Relaxation rate of a birth–death process with pairwise autocatalysis

A count n = 0, 1, 2, … rises by one at rate b(n) = 2 + n + 2n(n − 1) (inflow + division + pairwise autocatalysis) and falls by one at rate d(n) = 0.2n(n − 1)(n − 2) + min(n, 6) (three-body loss + service). Bound the generator's gap Δ, with no cut-off on n.

Bounds are rounded outwards (lower ones down, upper ones up), and the constant B in Hardy's inequality is rounded up. Percentages come from the printed bounds.

For any observable f, the differences f(n+1) − f(n) decay under a tridiagonal matrix whose row n is −d(n), a(n) = b(n) + d(n+1), −b(n+1). Constants drop out, so its lowest level is Δ. A positive trial vector with successive ratios v(n) gives Chen's Barta-type bound Δ ≥ inf κ(n), κ = a(n) − d(n)/v(n−1) − b(n+1)v(n).
With v = 1, κ = 0.6n² − 4.6n − 1 for n ≥ 6, and runs 0, −4, −6.8, −8.4, −8.8, −8, −7, …. Its least value is at n = 4, and gives no bound.

From π(n+1)/π(n) = b(n)/d(n+1), the equilibrium π runs 0.0019, 0.0037, 0.0056, 0.011, 0.021, 0.036, 0.057, 0.080, 0.10, 0.12, 0.12, 0.11, 0.098, 0.078, 0.058, 0.040, 0.026, 0.015, 0.0088, 0.0048, 0.0025, …, with median 10. Hardy's inequality gives Δ ≥ 1/(4B), where B is the largest product of a tail's probability and the resistance Σ1/(πb) between it and the median. From the unrounded π, the largest on each side are 0.001858 × 389.6 for n ≤ 0 and 0.2342 × 0.1179 for n ≥ 13. So Δ ≥ 1/(4 × 0.724) ≥ 0.345.

To force κ ≥ x, take p(n) = b(n+1)v(n) from the pivots p(n) = a(n) − x − b(n)d(n)/p(n−1):
n | b | d | a | p at x = 1.04, rounded down | at 1.05, up
0 | 2 | 0 | 3 | 1.96 | 1.95
1 | 3 | 1 | 5 | 2.429 | 2.412
2 | 8 | 2 | 12.2 | 4.572 | 4.517
3 | 17 | 4.2 | 25.8 | 9.143 | 8.944
4 | 30 | 8.8 | 47 | 17.08 | 16.44
5 | 47 | 17 | 77 | 29.18 | 27.35
6 | 68 | 30 | 116 | 45.04 | 40.37
7 | 93 | 48 | 166.2 | 66.04 | 54.58
8 | 122 | 73.2 | 228.8 | 92.53 | 64.13
9 | 155 | 106.8 | 305 | 125 | 45.82
10 | 192 | 150 | 396 | 164.5 | −233.5
11 | 233 | 204 | 503 | 213 | –
12 | 278 | 270 | 627.2 | 273.7 | –
13 | 327 | 349.2 | 769.8 | 351.5 | –
14 | 380 | 442.8 | 932 | 452.2 | –
15 | 437 | 552 | 1115 | – | –
As p(14) ≥ b(15), continue with v = 1. Then κ(15 + j) − 1.04 ≥ 0.6j² + 13.4j + 63.96 ≥ 0, so Δ ≥ 1.04. The pivot −233.5 shows that a finite block has a level at or below 1.05, so Δ ≤ 1.05.

The same two tests, with x optimized:
pivots kept | tail v | Δ ≥ | Δ ≤ | width over the best upper bound | seconds
3 | 1 | none | 1.51 | – | 0.04
6 | 1 | none | 1.110 | – | 0.05
9 | 1 | none | 1.057 | – | 0.04
13 | 1 | 1.0353 | 1.0442 | 0.85% | 0.05
16 | 1 | 1.04139 | 1.04230 | 0.087% | 0.04
19 | 1 | 1.04181 | 1.04192 | 0.011% | 0.04
22 | 1 | 1.04184 | 1.04186 | 0.0019% | 0.03

So 1.04184 ≤ Δ ≤ 1.04186, a width of 0.0019% of the upper bound. Hardy reaches 33% of that bound. The test function n has ⟨b⟩/Var n ≈ 220/11.4, about 18.5 times that bound (uncertified).